The hyperfine ground state of a vacancy with 15 nuclei

A spin 1, S₁, has H = Σ A S₁·I (model values, MHz) with 3 × ¹¹B (I = 3/2, A = 50), 3 × ¹⁴N (I = 1, A = 24), 3 × ¹¹B (I = 3/2, A = 10) and 6 × ¹¹B (I = 3/2, A = −1). Bound the lowest energy E₀.

Bounds are rounded outwards (lower ones down, upper ones up), term by term in the sums for δ. Errors come from the printed bounds.

E₀ is at least the sum of the minima of H's parts, and for spins a ≤ b a dot product lies between −a(b+1) and ab. Nucleus by nucleus, E₀ ≥ −3×50×1×(3/2 + 1) − 3×24×1×(1 + 1) − 3×10×1×(3/2 + 1) − 6×1×1×(3/2) = −603.

Call the groups' total spins S₂ to S₅. A star of bonds has no sign problem, so by Perron–Frobenius the ground state has each at its largest size, K = 3×3/2 = 9/2 for S₂, 3×1 = 3 for S₃, 3×3/2 = 9/2 for S₄ and 6×3/2 = 9 for S₅. Lieb–Mattis gives its total spin, S = |9/2 + 3 + 9/2 − 9 − 1| = 2. The collinear state gives E₀ ≤ −1×(50×9/2 + 24×3 + 10×9/2 + 1×9) = −351, and group by group E₀ ≥ −50×1×(9/2 + 1) − 24×1×(3 + 1) − 10×1×(9/2 + 1) − 1×1×9 = −435.

Slice the couplings into nested layers, each with one coupling to a sum of spins S(…):
  26 S₁·S₂ ≥ −26×1×(9/2 + 1) = −143
  14 S₁·S(2,3) ≥ −14×1×(15/2 + 1) = −119
  10 S₁·S(2,3,4) ≥ −10×1×(12 + 1) = −130
  −S₁·S₅ ≥ −1×1×9 = −9
So E₀ ≥ −401.

The negative couplings give at least −9, and the positive ones can be treated better. Split S₁ into 2 spins 1/2, and minimize each alone. For spin 1/2 and A > 0 the ground state has every group up and the central spin down, mixed with single flip-flops. Its energy is −ΣAK/2 − δ, where the secular equation reads δ = Σ A²K/(2ΣAK + 2δ − A). Here 2ΣAK = 684 and A²K = 50²×9/2 = 11250, 24²×3 = 1728, 10²×9/2 = 450. The right side falls with δ, so upper and lower bounds alternate, starting from half the largest A:
  δ ≤ 25 gives δ ≥ 11250/684 + 1728/710 + 450/724 ≥ 16.44 + 2.43 + 0.62 = 19.49
  δ ≥ 19.49 gives δ ≤ 11250/672.98 + 1728/698.98 + 450/712.98 ≤ 16.72 + 2.48 + 0.64 = 19.84
  δ ≤ 19.84 gives δ ≥ 11250/673.68 + 1728/699.68 + 450/713.68 ≥ 16.699 + 2.469 + 0.63 = 19.798
  δ ≥ 19.798 gives δ ≤ 11250/673.596 + 1728/699.596 + 450/713.596 ≤ 16.702 + 2.47 + 0.631 = 19.803
So E₀ ≥ −9 − 2×(684/4 + 19.803) = −390.606.

From above, couple spins of sizes a and b to c (a ⊗ b → c), step by step. In a coupled state Sᵢ acts as gᵢS(X) (projection theorem), with g = 1 at first. Joining X to Y adds the energy G times the product S(X)·S(Y), where G = Σ A gᵢgⱼ over the bonds between them:
  Align S(2,3) to 15/2: g = 2/5 for spin 3 and 3/5 for spin 9/2.
  S₁ with S(2,3), 1 ⊗ 15/2 → 13/2: product (48.75 − 2 − 63.75)/2 = −8.5, G = 50×(3/5) + 24×(2/5) = 39.6, energy −336.6; g scales by (2 − 8.5)/48.75 = −2/15 and 17/15.
  S(1,2,3) with S₄, 13/2 ⊗ 9/2 → 11: product (132 − 48.75 − 24.75)/2 = 29.25, G = 10×(−2/15) = −4/3, energy −39; g scales by (48.75 + 29.25)/132 = 13/22 and 9/22.
  S(1,2,3,4) with S₅, 11 ⊗ 9 → 2: product (6 − 132 − 90)/2 = −108, G = −1×(−13/165) = 13/165, energy −468/55.
So E₀ ≤ −336.6 − 39 − 468/55 = −21126/55, with S = 2.

Diagonalizing 1984 states certifies −389.94 ≤ E₀ ≤ −389.93 MHz. Measured from the upper end, and relative to the 38.93 that it gains below the collinear state, the errors are 547% for nuclei, 116% for groups, 28% for layers, 1.7% for δ and 15% for the coupled state. At total Sᶻ = 2, ⟨Sᶻ⟩ ≈ −0.643 for S₁, 3.188 for S₂, 2.166 for S₃, 3.288 for S₄ and −5.999 for S₅.